A lower bound worked in full for ClPP with P1–P2–Cl at 165°, (3e, 3o)

The model geometry is Cs, with these bond lengths in Å: P1–P2 2.00; P2–Cl 2.09. Angle: Cl–P2–P1 106°. From there the angle P1–P2–Cl is set to 165°. H is the Coulomb Hamiltonian of 3 electrons in the 3 natural orbitals of a ²A′ CASSCF/cc-pVDZ solution, with 22 inner orbitals (18 a′, 4 a″) kept full.

Orbitals (Cs labels; main atomic weights):
1 (a″): π(P1–P2); P2 3p 50%, P1 3p 47%
2 (a′): σ*(P1–P2, P2–Cl); P1 3p 32%, P2 3p 22%, P2 3s 21%
3 (a″): π*(P1–P2); P1 3p 52%, P2 3p 46%

With E_pq = Σ_σ a†_pσ a_qσ, and leaving out the constant energy of the nuclei and inner orbitals, H = Σ h_pq E_pq + ½ Σ (pq|rs)(E_pq E_rs − δ_qr E_ps). The integrals below, rounded to whole millihartrees (mEh), define this finite model, whose lower bounds say nothing about the continuum. Those not related to them by permutation symmetry are zero.
h₁₁ = −993, h₂₂ = −884, h₃₃ = −817, h₁₃ = 31
(11|11) = 344, (22|22) = 331, (33|33) = 337, (11|22) = 288, (11|33) = 332, (22|33) = 292
(12|12) = 16, (13|13) = 99, (23|23) = 23
(11|13) = −3, (12|23) = −10, (13|22) = −32, (13|33) = 1

Enclose its lowest doublet energy E by a trial state and a certificate short enough to check.

Energy bounds are rounded outwards (lower ones down, upper ones up), and floors on eigenvalues and the certificate's constant are rounded down. Gaps come from the printed energies.

The determinant Φ with occupations |210⟩ has E₀ = 2h₁₁ + h₂₂ + (11|11) + 2(11|22) − (12|12) = −1966. These orthogonal functions have its spin:
E₃₁²Φ/2, with coupling to Φ (13|13) = 99, lies −2h₁₁ + 2h₃₃ − (11|11) + (33|33) − 2(11|22) + 2(22|33) + (12|12) − (23|23) = 346 above it
E₃₂E₂₁Φ, with squared norm 2 and coupling to Φ h₁₃ + (11|13) + (12|23) + (13|22) = −14
On Φ and these, H − E₀ has the lower triangle [0; 99, 346; −14, 20, 299]. The coefficients 1, −0.27, 0.05 give E ≤ −1966 − 29.4291/1.0779 ≤ −1993.30. Full CI, which is numerically exact, gives E ≤ −1994.020, so the correlation energy E₀ − E is 28.020 mEh.

On 3 electrons, H is a sum over pairs of K = (h + h′)/2 + v, where h and h′ act on the pair's two electrons and v is their repulsion. A doublet has on average 1.5 singlet and 1.5 triplet pairs. Each costs at least K's lowest eigenvalue for its spin (the D condition). The normalized pair 11 has 2×(−993)/2 + 344 = −649.0, and 12 has (−993 − 884)/2 + 288 ± 16. Here are K's blocks, as rounded lower triangles, each with a floor on its eigenvalues that was proved by exact elimination.
Singlet 11, 13, 22, 33: [−649.0; 17.7, −474.0; 16.0, −14.1, −553.0; 99.0, 23.3, 23.0, −480.0] ≥ −695.1
Singlet 12, 23: [−634.5; −26.5, −535.5] ≥ −641.2
Triplet 12, 23: [−666.5; 6.5, −581.5] ≥ −667.0
Triplet 13: −672.0
So E ≥ −1.5×695.1 − 1.5×672.0 ≥ −2050.7, a gap of 202% of the correlation energy.

Holes give the Q condition. The full shell has the Fock elements F₁₁ = −993 + 344 + 2×288 − 16 + 2×332 − 99 = 476, F₂₂ = −884 + 331 + 2×288 − 16 + 2×292 − 23 = 568, F₃₃ = −817 + 337 + 2×332 − 99 + 2×292 − 23 = 646 and F₁₃ = −25, and the energy tr(h + F) = −1004. Its 3 holes have −F for h and the same repulsion, and form 1.5 singlet and 1.5 triplet pairs.
Singlet 11, 13, 22, 33: [−132.0; 13.4, −130.0; 16.0, −14.1, −237.0; 99.0, 19.1, 23.0, −309.0] ≥ −356.0
Singlet 12, 23: [−218.0; −29.5, −292.0] ≥ −302.4
Triplet 12, 23: [−250.0; 9.5, −338.0] ≥ −339.1
Triplet 13: −328.0
So E ≥ −1004 − 1.5×356.0 − 1.5×339.1 ≥ −2046.7, a gap of 188%.

Subtracting squares first does better. Let γ_pq = ⟨E_pq⟩ and Γ_pq,rs = Σ_στ ⟨a†_pσ a†_qτ a_sτ a_rσ⟩ = Γ_qp,sr = Γ_rs,pq in a real state, so that ⟨H⟩ = Σ h_pq γ_pq + ½ Σ (pr|qs) Γ_pq,rs. ‖B‖² is ⟨B†B⟩ summed over any spin components, P†_pq = a†_p↑a†_q↓ + a†_q↑a†_p↓ (one term if p = q), and σ_pq = a†_p σ a_q with Pauli's matrices.
s₁ = ‖P†₁₃ + 0.25P†₁₁ + 0.07P†₃₃‖² = 2.0674 − 1.0625γ₁₁ − 1.0049γ₃₃ − 0.64γ₁₃ + 0.03125Γ₁₁,₁₁ + Γ₁₃,₁₃ + Γ₁₃,₃₁ + 0.00245Γ₃₃,₃₃ + 0.5Γ₁₁,₁₃ + 0.0175Γ₁₁,₃₃ + 0.14Γ₁₃,₃₃
s₂ = ‖σ₁₃ − 0.27σ₃₁ + 0.1σ₂₂‖² = 0.2187γ₁₁ + 0.03γ₂₂ + 3γ₃₃ − 2.1458Γ₁₃,₁₃ − 1.0729Γ₁₃,₃₁ − 0.03Γ₂₂,₂₂ + 1.62Γ₁₁,₃₃ − 0.292Γ₁₂,₂₃ − 0.146Γ₁₂,₃₂
s₃ = ‖P†₁₁ + 0.64P†₂₂ + 0.28P†₃₃‖² = 1.488 − γ₁₁ − 0.4096γ₂₂ − 0.0784γ₃₃ + 0.5Γ₁₁,₁₁ + 0.2048Γ₂₂,₂₂ + 0.0392Γ₃₃,₃₃ + 0.64Γ₁₁,₂₂ + 0.28Γ₁₁,₃₃ + 0.1792Γ₂₂,₃₃

In ⟨H⟩ − 66.3s₁ − 54.2s₂ − 15.3s₃, these coefficients change:
constant: −2.0674×66.3 − 1.488×15.3 ≥ −159.84
γ₁₁: −993 + 1.0625×66.3 − 0.2187×54.2 + 15.3 ≈ −919.11
γ₂₂: −884 − 0.03×54.2 + 0.4096×15.3 ≈ −879.36
γ₃₃: −817 + 1.0049×66.3 − 3×54.2 + 0.0784×15.3 ≈ −911.78
γ₁₃: 62 + 0.64×66.3 ≈ 104.43
Γ₁₁,₁₁: 172 − 0.03125×66.3 − 0.5×15.3 ≈ 162.28
Γ₁₃,₁₃: 332 − 66.3 + 2.1458×54.2 ≈ 382
Γ₁₃,₃₁: 99 − 66.3 + 1.0729×54.2 ≈ 90.85
Γ₂₂,₂₂: 165.5 + 0.03×54.2 − 0.2048×15.3 ≈ 163.99
Γ₃₃,₃₃: 168.5 − 0.00245×66.3 − 0.0392×15.3 ≈ 167.74
Γ₁₁,₁₃: −6 − 0.5×66.3 = −39.15
Γ₁₁,₂₂: 16 − 0.64×15.3 ≈ 6.21
Γ₁₁,₃₃: 99 − 0.0175×66.3 − 1.62×54.2 − 0.28×15.3 ≈ 5.75
Γ₁₂,₂₃: −20 + 0.292×54.2 ≈ −4.17
Γ₁₂,₃₂: −64 + 0.146×54.2 ≈ −56.09
Γ₁₃,₃₃: 2 − 0.14×66.3 ≈ −7.28
Γ₂₂,₃₃: 23 − 0.1792×15.3 ≈ 20.26
Sharing each, unrounded, among its equal moments gives new integrals, and a new K.
Singlet 11, 13, 22, 33: [−594.55; 9.24, −442.59; 6.21, −14.14, −551.37; 5.75, 31.77, 20.26, −576.30] ≥ −596.26
Singlet 12, 23: [−595.23; −4.02, −580.57] ≥ −596.27
Triplet 12, 23: [−627.23; −0.15, −626.57] ≥ −627.27
Triplet 13: at least −624.30
So E ≥ −159.84 − 1.5×596.27 − 1.5×627.27 = −1995.15, a gap of 4.0%, and with the short trial state −1995.15 ≤ E ≤ −1993.30.

What each square buys, with the weights optimized afresh each time:
square | E ≥ with those up to it | E ≥ with all but it
s₁ | −2023.4 | −2050.6
s₂ | −1998.8 | −2023.4
s₃ | −1995.2 | −1998.8

A semidefinite program over all squares of aa, a†a† and a†a (DQG) certifies −1994.767 (a gap of 2.7%, in 0.01 s). Adding T1 and T2′, the sums of two squares of cubic operators whose three-electron terms cancel, gives −1994.021 (exact but for rounding).